Three-index conditions on a few orbitals: triplet AlB at 2.4 Å, (6e, 8o)

The bond is stretched from 2.02 to 2.4 Å. H is the Coulomb Hamiltonian of 6 electrons in the 8 natural orbitals of a ³A₂ CASSCF/cc-pVDZ solution, with 6 inner orbitals (4 a₁, 1 b₁, 1 b₂) kept full. This finite model is defined by its integrals in double precision, and its lower bounds say nothing about the continuum.

Orbitals (C2v labels; main atomic weights):
1 (a₁): σ; Al 3s 52%, B 2s 38%
2 (a₁): σ*; B 2s 45%, Al 3s 36%
3 (b₁), 4 (b₂): π; B 2p 61%, Al 3p 38%
5 (a₁): σ; B 2p 50%, Al 3p 39%
6 (b₁), 7 (b₂): π*; Al 3p 61%, B 2p 38%
8 (a₁): σ*; Al 3p 42%, B 2p 38%

The determinant Φ with occupations |22110000⟩ and unpaired spins up lies at −266.4056 hartree. E is H's lowest triplet eigenvalue, in millihartree (mEh) from there, and −E will be called the correlation energy. On which orbitals must T1 and T2′ be imposed to mend the DQG lower bound?

Energy bounds are rounded outwards (lower ones down, upper ones up). The gaps and percentages that follow come from the printed numbers.

⟨H⟩ is linear in the one- and two-electron density matrices (the moments), so its minimum under conditions that every state obeys is a lower bound, here certified in interval arithmetic. The minimizing moments are called the optimum. With annihilators a, occupations n = a†a and their total N, ⟨B†B⟩ ≥ 0 for any linear combination B of monomials aa (D), a†a† (Q) or a†a (G). For aaa (T1) or a†aa (T2), the three-electron terms cancel in ⟨B†B + BB†⟩ ≥ 0. T2′ is ⟨B†B + CC†⟩ ≥ 0, where C is of type a†aa and B adds single annihilators to it. With S_z = S = 1, the sum rules are ⟨X(N↑ − 4)⟩ = ⟨X(N↓ − 2)⟩ = ⟨XS₊⟩ = 0 for X = 1 or a†a.

Full CI (384 ³A₂ functions) gives a state Ψ with the leading weights |22110000⟩ 0.840, |20112000⟩ 0.030, |21011100⟩ 0.020, |21101010⟩ 0.020, |22000110⟩ 0.018, |11111001⟩ 0.0086 and occupations 1.944, 1.825, 0.960, 0.960, 0.135, 0.073, 0.073, 0.029. Another triplet lies only about 9.5 mEh higher, so an optimum may resemble a mixture of states more than Ψ. Ψ proves E ≤ −92.94 and is numerically exact, so a lower bound's gap to that is its own slack. DQG gives E ≥ −119.9 in 0.9 s, a gap of 26.96 mEh, or 29% of the correlation energy.

Restricted to k orbitals, T1 and T2′ are matrices with one row for each operator, or C(2k,3) + 2k C(2k,2) + 2k rows. The DQG optimum, with (uncertified) occupations 1.892, 1.772, 0.826, 0.826, 0.459, 0.085, 0.085, 0.055, violates them by over 10⁻⁵ on 3 of the 28 pairs, 22 of the 56 triples and 58 of the 70 quadruples of orbitals. An eigenvalue is the least value of a condition's mean square over B with coefficients of norm 1. Each line below adds the conditions on one of the most violated sets to DQG, or on all sets of a size at once, as separate matrices.
orbitals | rows | lowest eigenvalue | E ≥ | DQG gap closed
{1,2} | 32 | −0.0077 | −119.8 | 0.4%
{3,6} | 32 | −0.0019 | −119.9 | 0%
{1,2,5} | 116 | −0.019 | −119.3 | 2.2%
{1,3,6} | 116 | −0.012 | −119.9 | 0%
{1,4,7} | 116 | −0.012 | −119.9 | 0%
{1,2,5,8} | 288 | −0.027 | −115.7 | 16%
{1,2,5,6} | 288 | −0.020 | −119.2 | 2.6%
{1,2,5,7} | 288 | −0.020 | −119.2 | 2.6%
{1,2,3,5} | 288 | −0.019 | −119.3 | 2.2%
all pairs | 896 | – | −119.8 | 0.4%
all triples | 6496 | – | −118.8 | 4.1%

Now grow the best of those quadruples, 1 [σ], 2 [σ*], 5 [σ] and 8 [σ*], by adding each time the orbital that exposes the lowest eigenvalue. The DQG optimum violates T1 on the set. Take B₁ = a₈↑a₂↑a₁↑ and B₂ = a₈↑a₅↑a₁↑ (braces are anticommutators).
rounded mean of | Ψ | DQG
{B₁†, B₁} = n₁↑n₂↑n₈↑ + (1−n₁↑)(1−n₂↑)(1−n₈↑) = 1 − n₁↑ − n₂↑ − n₈↑ + n₁↑n₂↑ + n₁↑n₈↑ + n₂↑n₈↑ | 0.004 | 0.001
{B₂†, B₂} = n₁↑n₅↑n₈↑ + (1−n₁↑)(1−n₅↑)(1−n₈↑) | 0.009 | 0.000
{B₁†, B₂} = [n₁↑n₈↑ − (1−n₁↑)(1−n₈↑)]a†₂↑a₅↑ = −(1 − n₁↑ − n₈↑)a†₂↑a₅↑ | 0.000 | 0.005
In the last column B₂ has a mean square of about zero, which by Cauchy–Schwarz leaves no room for such a cross term. For B = B₁ − B₂, ⟨B†B + BB†⟩ = 0.001 + 0.000 − 2×0.005 = −0.009, against 0.013 in Ψ.
The DQG optimum violates T2′ on the set. For B = a†₁↓a₂↑a₁↑, {B†, B} = n₁↑(1−n₁↓)n₂↑ + (1−n₁↑)n₁↓(1−n₂↑) = n₁↓ − n₁↑n₁↓ + n₁↑n₂↑ − n₁↓n₂↑ has the mean 0.009 in Ψ, but −0.007 in that optimum. With 288 rows on {1,2,5,8} (1.1 s), E ≥ −115.7: 16% of the DQG gap is closed.

Adding orbital 3, 4, 6 or 7 would expose an eigenvalue of −0.0030, −0.0030, −0.0066 or −0.0066, so 6 [π*] is next. The previous optimum violates T2′ on the enlarged set. Take B₁ = a†₆↓a₂↑a₁↑, B₂ = a†₅↓a₈↑a₆↑, B₃ = a†₆↓a₈↑a₁↑ and B₄ = a†₆↓a₈↑a₅↑, with {B₁†, B₂} = 0.
rounded mean of | Ψ | optimum
{B₁†, B₁} = n₁↑n₂↑(1−n₆↓) + (1−n₁↑)(1−n₂↑)n₆↓ = n₆↓ + n₁↑n₂↑ − n₁↑n₆↓ − n₂↑n₆↓ | 0.90013 | 0.89069
{B₂†, B₂} = (1−n₅↓)n₆↑n₈↑ + n₅↓(1−n₆↑)(1−n₈↑) | 0.05007 | 0.06378
{B₃†, B₃} = n₁↑(1−n₆↓)n₈↑ + (1−n₁↑)n₆↓(1−n₈↑) | 0.01125 | 0.01864
{B₄†, B₄} = n₅↑(1−n₆↓)n₈↑ + (1−n₅↑)n₆↓(1−n₈↑) | 0.00938 | 0.00835
{B₁†, B₃} = [n₁↑(1−n₆↓) − (1−n₁↑)n₆↓]a†₂↑a₈↑ = (n₁↑ − n₆↓)a†₂↑a₈↑ | −0.03266 | −0.02095
{B₁†, B₄} = [(1−n₆↓) + n₆↓]a†₁↑a†₂↑a₈↑a₅↑ = a†₁↑a†₂↑a₈↑a₅↑ | −0.03341 | −0.04086
{B₂†, B₃} = −[n₈↑ + (1−n₈↑)]a†₆↑a†₆↓a₅↓a₁↑ = −a†₆↑a†₆↓a₅↓a₁↑ | −0.00032 | 0.00386
{B₂†, B₄} = −[n₈↑ + (1−n₈↑)]a†₆↑a†₆↓a₅↓a₅↑ = −a†₆↑a†₆↓a₅↓a₅↑ | −0.01557 | −0.01771
{B₃†, B₄} = [(1−n₆↓)n₈↑ − n₆↓(1−n₈↑)]a†₁↑a₅↑ = −(n₆↓ − n₈↑)a†₁↑a₅↑ | 0.00105 | 0.00593
For B = B₁ + 6B₂ − 7B₃ + 20B₄, the last column gives ⟨B†B + BB†⟩ = 0.89069 + 36×0.06378 + 49×0.01864 + 400×0.00835 + 14×0.02095 − 40×0.04086 − 84×0.00386 − 240×0.01771 − 280×0.00593 = −0.13601, against 2.12282 in Ψ. With 580 rows on {1,2,5,6,8} (1.5 s), E ≥ −115.1: 18% of the DQG gap is closed.

Adding orbital 3, 4 or 7 would expose an eigenvalue of −0.028, −0.0028 or −0.0087, so 3 [π] is next. The previous optimum violates T1 on the enlarged set. For B = a₆↑a₃↑a₂↑, {B†, B} = n₂↑n₃↑n₆↑ + (1−n₂↑)(1−n₃↑)(1−n₆↑) = 1 − n₂↑ − n₃↑ − n₆↑ + n₂↑n₃↑ + n₂↑n₆↑ + n₃↑n₆↑ has the mean 0.004 in Ψ, but −0.004 in that optimum.
The previous optimum violates T2′ on the enlarged set. Take B₁ = a†₂↓a₆↑a₅↑ and B₂ = a†₆↓a₆↑a₃↑.
rounded mean of | Ψ | optimum
{B₁†, B₁} = (1−n₂↓)n₅↑n₆↑ + n₂↓(1−n₅↑)(1−n₆↑) = n₂↓ − n₂↓n₅↑ − n₂↓n₆↑ + n₅↑n₆↑ | 0.859 | 0.637
{B₂†, B₂} = n₃↑n₆↑(1−n₆↓) + (1−n₃↑)(1−n₆↑)n₆↓ | 0.012 | 0.003
{B₁†, B₂} = [n₆↑ + (1−n₆↑)]a†₅↑a†₆↓a₃↑a₂↓ = a†₅↑a†₆↓a₃↑a₂↓ | 0.050 | 0.069
In the last column the cross term's size exceeds the Cauchy–Schwarz limit √(0.637×0.003) = 0.044. For B = B₁ − 7B₂, ⟨B†B + BB†⟩ = 0.637 + 49×0.003 − 14×0.069 = −0.182, against 0.747 in Ψ. With 1,024 rows on {1,2,3,5,6,8} (4.0 s), E ≥ −109.91: 37% of the DQG gap is closed.

Adding orbital 4 or 7 would expose an eigenvalue of −0.0080 or −0.012, so 7 [π*] is next. The previous optimum violates T2′ on the enlarged set. Take B₁ = a†₆↓a₇↓a₃↑, B₂ = a†₃↓a₇↓a₆↑ and B₃ = a†₇↑a₆↑a₃↑.
rounded mean of | Ψ | optimum
{B₁†, B₁} = n₃↑(1−n₆↓)n₇↓ + (1−n₃↑)n₆↓(1−n₇↓) = n₆↓ − n₃↑n₆↓ + n₃↑n₇↓ − n₆↓n₇↓ | 0.0146 | 0.0311
{B₂†, B₂} = (1−n₃↓)n₆↑n₇↓ + n₃↓(1−n₆↑)(1−n₇↓) | 0.0033 | 0.0164
{B₃†, B₃} = n₃↑n₆↑(1−n₇↑) + (1−n₃↑)(1−n₆↑)n₇↑ | 0.0159 | 0.0062
{B₁†, B₂} = −[n₇↓ + (1−n₇↓)]a†₃↑a†₃↓a₆↓a₆↑ = −a†₃↑a†₃↓a₆↓a₆↑ | 0.0000 | 0.0014
{B₁†, B₃} = [n₃↑ + (1−n₃↑)]a†₇↑a†₇↓a₆↓a₆↑ = a†₇↑a†₇↓a₆↓a₆↑ | 0.0073 | 0.0118
{B₂†, B₃} = −[n₆↑ + (1−n₆↑)]a†₇↑a†₇↓a₃↓a₃↑ = −a†₇↑a†₇↓a₃↓a₃↑ | 0.0007 | −0.0066
For B = B₁ − B₂ − 2B₃, the last column gives ⟨B†B + BB†⟩ = 0.0311 + 0.0164 + 4×0.0062 − 2×0.0014 − 4×0.0118 − 4×0.0066 = −0.0041, against 0.0551 in Ψ. With 1,652 rows on {1,2,3,5,6,7,8} (5.5 s), E ≥ −107.74: 45% of the DQG gap is closed.

Orbital 4 [π] comes last. With 2,496 rows on {1,2,3,4,5,6,7,8} (11 s), E ≥ −95.39: 91% of the DQG gap is closed, and 2.45 mEh (2.6% of the correlation energy) is left.